Vibrational levels v = 0 to 6 of ²⁹Si¹⁴N⁻

The ¹Σ⁺ state of ²⁹Si¹⁴N⁻, not rotating, is modelled in cm⁻¹ on the whole line by

H = −6.446 d²/dx² + V, V = 48690y² + 2100y³ + 1900y⁴ + 700y⁵ + 1000y⁶, y = 1 − e⁻ˣ < 1.

Here x = 1.9(r − 1.603) for a bond length r in Å, and the reduced mass 9.4408 u gives the kinetic coefficient K = 6.446. V was fitted to CCSD(T)/def2-TZVPPD energies from 1.39 to 1.89 Å (rms error 0.8 cm⁻¹ about its unrounded minimum) and made to keep a single well outside that range; the rounded numbers define H.

Enclose the eigenvalues E₀ < … < E₆. Could a single Morse curve have these 7 levels? All claims are about this model, not about experiment.

Bounds, including derived ones and any figure marked "at least", are rounded outwards (lower ones down, upper ones up). Unless stated otherwise, widths and differences come from the printed numbers.

A lower bound on E₆ from a trial function needs one on E₇ first. The Morse curve M = 48600(y + 0.003)² − 36 lies under V, since V − M ≈ 35.56 − 291.6y + 90y² + 2100y³ + 1900y⁴ + 700y⁵ + 1000y⁶ is never negative for y ≤ 1 (Sturm's theorem). Its levels, 1122.779(v + ½) − 6.446(v + ½)² − 36, are lower bounds by the min–max principle: E₀ ≥ 523.7, E₁ ≥ 1633.6, E₂ ≥ 2730.6, E₃ ≥ 3814.7, E₄ ≥ 4885.9, E₅ ≥ 5944.2, E₆ ≥ 6989.7 and E₇ ≥ 8022.2.

As trial functions take φ_v = exp(−(86.87 − v)x − 87.2e⁻ˣ) L_v^(173.74 − 2v)(174.4e⁻ˣ), with L a Laguerre polynomial. They are the eigenfunctions of a Morse curve close to 49014(y + 0.00195)², and their mean energies ε and variances σ² are rational. Kato's inequalities, ε − σ²/(β − ε) ≤ E_v ≤ ε + σ²/(ε − α) for E_(v−1) ≤ α < ε < β ≤ E_(v+1), pass each level's best bound so far to its neighbour. Going down, the first step is 7044.145 − 714.0/(8022.2 − 7044.145) for E₆. Going up from E₀ ≤ 559.00, the first step is 1668.021 + 332.0/1109.021 for E₁.

v | ε | σ² | lower | upper
0 | 558.996 | 146.5 | 558.86 | 559.00
1 | 1668.021 | 332.0 | 1667.71 | 1668.32
2 | 2765.756 | 349.5 | 2765.43 | 2766.08
3 | 3852.221 | 291.7 | 3851.94 | 3852.49
4 | 4927.430 | 259.6 | 4927.18 | 4927.68
5 | 5991.401 | 361.8 | 5991.05 | 5991.75
6 | 7044.145 | 714.0 | 7043.41 | 7044.83

Lehmann's method uses all functions at once: if (H − λ)(H − 8022.2) is negative on a j-dimensional space, at least j levels lie between λ and 8022.2, and as at most 7 lie below that, E_(7−j) > λ. Take exp(−(80.87 + k)x − 87.2e⁻ˣ) for k = 0, …, N − 1, which span φ₀ to φ₆ at N = 7. With Ritz values from above, the widths for some of the levels, in parts per million of the fundamental (1109 cm⁻¹), are as follows. The first row is the table above, and the others are taken before rounding. Only the first row's time includes optimizing the exponents.

functions | E₀ | E₁ | E₃ | E₄ | E₅ | E₆ | time
one each | 130 | 550 | 500 | 450 | 630 | 1300 | 700 ms
N = 7 | <0.001 | 0.0010 | 3.9 | 49 | 120 | 540 | 9 ms
N = 11 | <0.001 | <0.001 | <0.001 | <0.001 | 0.014 | 5.0 | 10 ms
N = 15 | <0.001 | <0.001 | <0.001 | <0.001 | <0.001 | <0.001 | 20 ms

For v = 2 and 3, ε is provably below E_v (by up to 0.033), so the mean alone would have been a false upper bound. The best of these enclosures for ²⁹Si¹⁴N⁻, rounded outwards, are:

v | E_v | E_v − 2E_(v−1) + E_(v−2)
0 | [558.8680, 558.8681] | –
1 | [1667.9863, 1667.9864] | –
2 | [2765.7776, 2765.7777] | [−11.3272, −11.3268]
3 | [3852.2543, 3852.2544] | [−11.3148, −11.3144]
4 | [4927.4276, 4927.4277] | [−11.3036, −11.3032]
5 | [5991.3073, 5991.3074] | [−11.2938, −11.2934]
6 | [7043.9020, 7043.9021] | [−11.2852, −11.2848]

A Morse spectrum has equal second differences, so these levels are not one. Extrapolating it from the lowest three gives 15E₂ − 24E₁ + 10E₀ for v = 6. That lies in [7043.6704, 7043.6753], and is too low by at least 0.22 cm⁻¹.

Gaps and ratios use the printed bounds unless stated. Intermediate decimals and uncertified values are each rounded from full precision.